Weighted cluster bounds for the extended Hubbard model of poly(2,5-thienylene vinylene)

An infinite chain of C6H4S units is modelled by one π orbital on each of the sites A, B, C, D, F, G (carbon); E (sulfur). Each cell's bonds, with the far end's cell offset in brackets, are of five types:
  α: A–B, C–D, with t = 2.6
  β: F–G, with t = 2.6
  γ: B–C, with t = 2.2
  δ: D–F, G–A(1), with t = 2.2
  ζ: A–E, D–E, with t = 1.7
Coordination numbers are 3 for A and D, and 2 for B, C, E, F and G.

  H = Σ_bonds [−t T_ij + V q_i q_j] + Σ_sites (U/2) q_i²,

with T_ij = Σ_σ (c†_iσ c_jσ + h.c.) and q_i = n_i − Z_i. Here V = 5 and U = 11; Z = 1 on A, B, C, D, F and G; Z = 2 on E. Energies are in eV. There are n = 9/7 electrons per site, or 9 per cell (the neutral chain has 8 per cell, so it is doped), and e is the ground-state energy per site. How well do clusters of 2 to 7 sites bound e from below?

Bounds are rounded outwards (lower ones down, upper ones up), and levels are rounded down unless marked “about”. Unless stated otherwise, gaps and percentages come from the printed numbers.

Single bonds. Sharing each site's terms equally among its bonds writes H − μ Σ q_i, with μ = 9.4, as a sum of two-site operators h.
  α, 2 per cell (1 = A, 2 = B): h = −2.6 T_12 + 5 q_1 q_2 + (11/6) q_1² + 2.75 q_2² − (47/15) q_1 − 4.7 q_2. With N = 0 to 4 electrons the lowest levels are 209/12, 3.3270, −5.6612, −1.625 − 0.325√65 ≥ −4.2453 and 1.75.
  β, 1 per cell (1 = F, 2 = G): h = −2.6 T_12 + 5 q_1 q_2 + 2.75(q_1² + q_2²) − 4.7(q_1 + q_2). The levels are 19.9, 4.85, −4.9561, −4.55 and 1.1.
  γ, 1 per cell (1 = B, 2 = C): h = −2.2 T_12 + 5 q_1 q_2 + 2.75(q_1² + q_2²) − 4.7(q_1 + q_2). The levels are 19.9, 5.25, −4.1571, −4.15 and 1.1.
  δ, 2 per cell (1 = D, 2 = F): h = −2.2 T_12 + 5 q_1 q_2 + (11/6) q_1² + 2.75 q_2² − (47/15) q_1 − 4.7 q_2. The levels are 209/12, 3.6821, −4.9079, −3.8489 and 1.75.
  ζ, 2 per cell (1 = A, 2 = E): h = −1.7 T_12 + 5 q_1 q_2 + (11/6) q_1² + 2.75 q_2² − (47/15) q_1 − 4.7 q_2. The levels are 1061/30, 16.6466, 3.1995, −1.2197 and −1.3.
A cell has ⟨Σ q_i⟩ = 1, so e ≥ [2 × (−5.6612) − 4.9561 − 4.1571 + 2 × (−4.9079) + 2 × (−1.3) + 9.4]/7 = −3.3502.

Upper bounds come from trial states. Uncorrelated sites, filled at random so as to minimize just the on-site terms, have energy 19/21. A Hartree–Fock state (local spins up to 0.30, a net spin of 0.04 per site, densities that differ by up to 0.21 on equivalent sites) gives e ≤ −0.9188. Matrix-product states of bond dimension 16, 40 and 100 give e ≤ −1.2094, −1.2282 and −1.2317. A gap is the distance from a lower bound to −1.2317, relative to the energy 19/21 + 1.2317 ≈ 2.1365 gained over the uncorrelated sites.

Anderson's clusters. Averaging a ground state over the lattice's symmetries keeps its energy and gives equivalent terms equal means. The equivalent sites are A ~ D, B ~ C and F ~ G. So if a cluster operator h has the same total coefficient, for each type of term, as one cell of H − μ Σ q_i, then 7e − μ = ⟨h⟩, which is at least the lowest level λ of h over all sectors of particle number and Sᶻ. Each bound has its own best μ, and a cluster's means refer to a mixture of the lowest states of h with the right density. Several clusters (I, II, …) may share h, and then their λ add. In equal sharing, each of them counts once for every symmetric copy that it has per cell. The table gives the lower bound on e when each total is shared equally, and when the shares are optimized. Sites are named by position, so B1 is site B of cell 1.
row | sites | shape | bonds | largest sector | equal weights | optimized | gap | seconds
(a) | A0 B0 C0; D0 F0 G0; A0 B0 E0 | path; path; path | 1α 1γ; 1β 1δ; 1α 1ζ | 9 | −2.6154 | −2.0582 | 39% | 0.3
(b) | A0 B0 C0; D0 F0 G0; A0 D0 E0 | path; path; path | 1α 1γ; 1β 1δ; 2ζ | 9 | −2.7346 | −2.0019 | 36% | 0.3
(c) | C0 D0 E0 F0; A0 B0 C0 D0; C0 D0 F0 G0 | star; path; path | 1α 1δ 1ζ; 2α 1γ; 1α 1β 1δ | 36 | −2.1075 | −1.6585 | 20% | 0.7
(d) | C0 D0 E0 F0; A0 B0 C0 D0; D0 F0 G0 A1 | star; path; path | 1α 1δ 1ζ; 2α 1γ; 1β 2δ | 36 | −2.0354 | −1.6370 | 19% | 0.5
(e) | C0 D0 E0 F0 G0; A0 B0 C0 D0 E0 | tree; 5-ring | 1α 1β 1δ 1ζ; 2α 1γ 2ζ | 100 | −1.9571 | −1.5245 | 14% | 0.7
(f) | B0 C0 D0 E0 F0 G0; A0 B0 C0 D0 E0 F0 | tree; 5-ring, one dangling site | 1α 1β 1γ 1δ 1ζ; 2α 1γ 1δ 2ζ | 400 | −1.8617 | −1.4561 | 11% | 2
(g) | A0 B0 C0 D0 E0 F0 G0 | 5-ring, two dangling sites | 2α 1β 1γ 1δ 2ζ | 1225 | −1.7253 | −1.3762 | 6.8% | 2
Optimized, (c) with 4 sites beats every equal-weight row.

Number the sites as listed, from 1. Row (b) has bonds α 12, γ 23 in I, β 23, δ 12 in II and ζ 13 23 in III. Its optimized weights, at μ = 6.13, round to
  h on I = −5.2 T_12 − 2.2 T_23 + 5.55 q_1² + 9.49 q_2² + 1.51 q_3² + 10 q_1 q_2 + 5 q_2 q_3 − 6.75 q_1 − 11.02 q_2 − 1.24 q_3.
  h on II = −2.6 T_23 − 4.4 T_12 + 5 q_1² + 9.46 q_2² + 1.54 q_3² + 5 q_2 q_3 + 10 q_1 q_2 − 5.63 q_1 − 10.75 q_2 − 1.51 q_3.
  h on III = −3.4(T_13 + T_23)/2 + 0.45(q_1² + q_2²)/2 + 5.5 q_3² + 10(q_1 q_3 + q_2 q_3)/2 + 0.12(q_1 + q_2)/2 − 6.13 q_3.
With 0, 1, 2, … electrons the lowest levels are about 50.56, 13.10, −8.28, −9.764, −9.764, −4.59, 12.54 on I; 48.89, 12.24, −7.78, −9.040, −9.037, −3.75, 13.11 on II; 54.59, 21.71, −0.36, −0.79, −1.340, −1.345, 0.57 on III. The proved minima give e ≥ [−9.7643 − 9.0397 − 1.3454 + 6.13]/7 ≥ −2.0028. A separate certificate, not shown, has less rounded coefficients, and its own minima over all particle numbers give −2.0019.

Row (g) has bonds α 12 34, β 67, γ 23, δ 46, ζ 15 45. In its certificate, at μ = 5.49, h is the sum over rows of the coefficient times the average of the operators.
operators | equal share | mean at equal shares (uncertified) | optimized coefficient, rounded
T_ij on α bonds, total −5.2:
  T_12 | 1/2 | 1.44 | −0.91
  T_34 | 1/2 | 0.84 | −4.29
T_ij on ζ bonds, total −3.4:
  T_15 | 1/2 | 0.38 | −1.19
  T_45 | 1/2 | 0.34 | −2.21
q_i² on A and D, total 11:
  q_1² | 1/2 | 0.39 | −0.11
  q_4² | 1/2 | 0.56 | 11.11
q_i² on B and C, total 11:
  q_2² | 1/2 | 0.39 | 3.79
  q_3² | 1/2 | 0.51 | 7.21
q_i² on F and G, total 11:
  q_6² | 1/2 | 0.56 | 9.06
  q_7² | 1/2 | 0.31 | 1.94
q_i q_j on α bonds, total 10:
  q_1 q_2 | 1/2 | −0.24 | 1.65
  q_3 q_4 | 1/2 | −0.23 | 8.35
q_i q_j on ζ bonds, total 10:
  q_1 q_5 | 1/2 | −0.07 | 0.99
  q_4 q_5 | 1/2 | −0.04 | 9.01
q_i on A and D, total −10.98:
  q_1 | 1/2 | 0.30 | −0.84
  q_4 | 1/2 | 0.01 | −10.14
q_i on B and C, total −10.98:
  q_2 | 1/2 | −0.05 | −3.61
  q_3 | 1/2 | 0.39 | −7.37
q_i on F and G, total −10.98:
  q_6 | 1/2 | 0.13 | −8.34
  q_7 | 1/2 | 0.29 | −2.64
The terms that leave no choice add −2.6 T_67 − 2.2 T_23 − 4.4 T_46 + 5.5 q_5² + 5 q_6 q_7 + 5 q_2 q_3 + 10 q_4 q_6 − 5.49 q_5.
The levels are about 148.92, 89.80, 50.84, 33.71, 16.46, 4.39, −6.68, −12.30, −15.130, −15.123, −15.119, −12.68, −6.72, 6.26, 30.06. The proved minimum gives e ≥ [−15.1296 + 5.49]/7 ≥ −1.3771. A separate certificate with less rounded coefficients gives −1.3762. Equal weights let ⟨T_12⟩ exceed ⟨T_34⟩ by 0.60, and the optimum brings both to about 1.15.

Reweighting (g) gains 0.3491, or 71% of its gap at equal weights. By the unrounded bounds of separate runs, reweighting only q_i gives 25% of that gain, only T_ij gives 18%, only q_i² gives 16% and only q_i q_j gives 2%. Reweighting all but q_i gives 45%, all but T_ij gives 85%, all but q_i² gives 45% and all but q_i q_j gives 95%.

The gap 0.1445 of (g) splits among the terms of H by the difference of their uncertified means:
term | coefficient per site | mean in the bound | in the best trial state | part of the gap
T_ij on α bonds | −26/35 | 1.15451 | 1.18754 | −0.0245
T_ij on β bonds | −13/35 | 1.29523 | 1.22675 | 0.0254
T_ij on γ bonds | −11/35 | 1.15395 | 1.09442 | 0.0187
T_ij on δ bonds | −22/35 | 1.11168 | 0.97865 | 0.0836
q_i² on A and D | 11/7 | 0.42165 | 0.42396 | 0.0036
q_i² on B and C | 11/7 | 0.40965 | 0.41492 | 0.0083
q_i² on F and G | 11/7 | 0.40949 | 0.39468 | −0.0233
q_i q_j on α bonds | 10/7 | −0.16872 | −0.17478 | −0.0087
q_i q_j on β bonds | 5/7 | −0.19721 | −0.17367 | 0.0168
q_i q_j on δ bonds | 10/7 | −0.16540 | −0.13779 | 0.0394
q_i q_j on ζ bonds | 10/7 | −0.05348 | −0.04998 | 0.0050
Three smaller terms, not listed, make up −0.0001. These approximate parts add up to 0.1442.

Result: −1.3762 ≤ e ≤ −1.2317 eV, a gap of 6.8%. The lower bound comes from the separate certificate for row (g). The best mean-field energy found, −0.9188, is too high by 0.3129 to 0.4574.